Is there a gap in a qutrit chain with the moves 002 ↔ 110 and 121 ↔ 202?

Each site of an infinite chain has the states |0⟩, |1⟩, |2⟩, and H = Σhᵢ, where hᵢ acts on 3 consecutive sites as 2P₁ + P₂ + (1/2)P₃, with orthogonal projectors on
P₁: |002⟩ − |110⟩
P₂: |121⟩ + 2|202⟩
P₃: |020⟩
Bound Δ, the infimum of the positive spectrum over all finite defects and domain walls between zero-energy states.

All bounds are rounded outwards (lower ones down, upper ones up).

The moves conserve the count N(1) + 2N(2). Up to period 3, the repeating patterns on which no term acts are 0, 1, 2, 01, 001, 012, 021 and 122.

Upper bounds. H maps a finite defect in such patterns only to other shapes and positions of it, and any positive level among these is at least Δ. A search of hundreds of defects for low levels gave these examples:
- …0101 200 222…, …0101 2110 222… and …1010 20210 222… form a closed class, which stays in place. On it 10H = [[10,−10,0], [−10,12,4], [0,4,13]]. Here the lowest level is at most 0.03604, a root of 10x³ − 35x² + 29x − 1.
- …111 210210…, …111 202 021021…, …111 20121 102102… and …111 2012002 210210… form a closed class, which stays in place. On it 10H = [[2,4,0,0], [4,21,4,0], [0,4,12,−10], [0,0,−10,10]]. Here the lowest level is at most 0.02908, a root of 50x⁴ − 225x³ + 268x² − 42x + 1.
- …000 21200 222…, …000 212110 222…, …000 220210 222…, …000 1101200 222…, …000 11012110 222… and …000 11020210 222… form a closed class, which stays in place. On it 10H = [[20,−10,0,−10,0,0], [−10,22,4,0,−10,0], [0,4,18,0,0,−10], [−10,0,0,20,−10,0], [0,−10,0,−10,22,4], [0,0,−10,0,4,23]]. Here the lowest level is at most 0.02047.

On 4 sites, h₁+h₂ splits the strings on which it acts into connected classes:
0002 0110 (and 4 more with this spectrum): [[1,−1], [−1,1]], eigenvalues 0, 2
0020 1100: [[3,−2], [−2,2]]/2, characteristic polynomial 2x² − 5x + 1, eigenvalues (5 − √17)/4, (5 + √17)/4
0121 0202 (and 1 more with this spectrum): [[2,4], [4,13]]/10, characteristic polynomial 10x² − 15x + 1, eigenvalues (15 − √185)/20, (15 + √185)/20
0200 (and 2 more with this spectrum): 1/2
1121 1202 (and 3 more with this spectrum): [[1,2], [2,4]]/5, eigenvalues 0, 1

On 5 sites, h₁+h₂+h₃ has these lowest classes:
00020 01100 (and 6 more with this spectrum): [[3,−2], [−2,2]]/2, characteristic polynomial 2x² − 5x + 1, eigenvalues (5 − √17)/4, (5 + √17)/4
00121 00202 11002 11110: [[2,4,0,0], [4,23,−10,0], [0,−10,20,−10], [0,0,−10,10]]/10, characteristic polynomial 10x⁴ − 55x³ + 78x² − 22x + 1, eigenvalues 0.0562, 0.299, 1.76, 3.39
01020 (and 8 more with this spectrum): 1/2
01121 01202 (and 12 more with this spectrum): [[1,2], [2,4]]/5, eigenvalues 0, 1
01210 02020: [[1,2], [2,9]]/5, characteristic polynomial 5x² − 10x + 1, eigenvalues (5 − 2√5)/5, (5 + 2√5)/5
01211 02021 (and 6 more with this spectrum): [[2,4], [4,13]]/10, characteristic polynomial 10x² − 15x + 1, eigenvalues (15 − √185)/20, (15 + √185)/20
12002 12110 20210: [[5,−5,0], [−5,6,2], [0,2,4]]/5, characteristic polynomial x(5x² − 15x + 9), eigenvalues 0, (15 − 3√5)/10, (15 + 3√5)/10
12102 20121 20202: [[2,0,4], [0,2,4], [4,4,21]]/10, characteristic polynomial (5x − 1)(10x² − 23x + 1), eigenvalues (23 − √489)/20, 1/5, (23 + √489)/20
12121 12202 20221: [[2,2,2], [2,4,0], [2,0,4]]/5, eigenvalues 0, 4/5, 6/5

Lower bounds. Let εₘ be the least nonzero level of m consecutive terms with open ends. Terms more than 2 apart commute, so their products are ≥ 0, and ‖h‖ ≤ 2. Squaring the block and adding its translates, as Knabe did, then gives Δ ≥ (mεₘ − 2² × 2)/(m − 2), which no length below makes positive. A semidefinite program also looks for a γ for which H² − γH splits into positive m-term pieces and positive distant products, so Δ ≥ γ.
m | largest matrix | εₘ ≥ | in the class of | unknowns in the program | γ | seconds
3 | 4 | 0.0443 | 12102 | 21 | fails (≈ −0.71) | 0.03
4 | 4 | 0.0360 | 012002 | 106 | fails (≈ −0.35) | 0.08
5 | 7 | 0.0290 | 1210210 | 456 | fails (≈ −0.026) | 0.3
6 | 8 | 0.0204 | 00212002 | 1802 | none | 3

So Δ ≤ 0.02047, and none of these lower bounds is positive.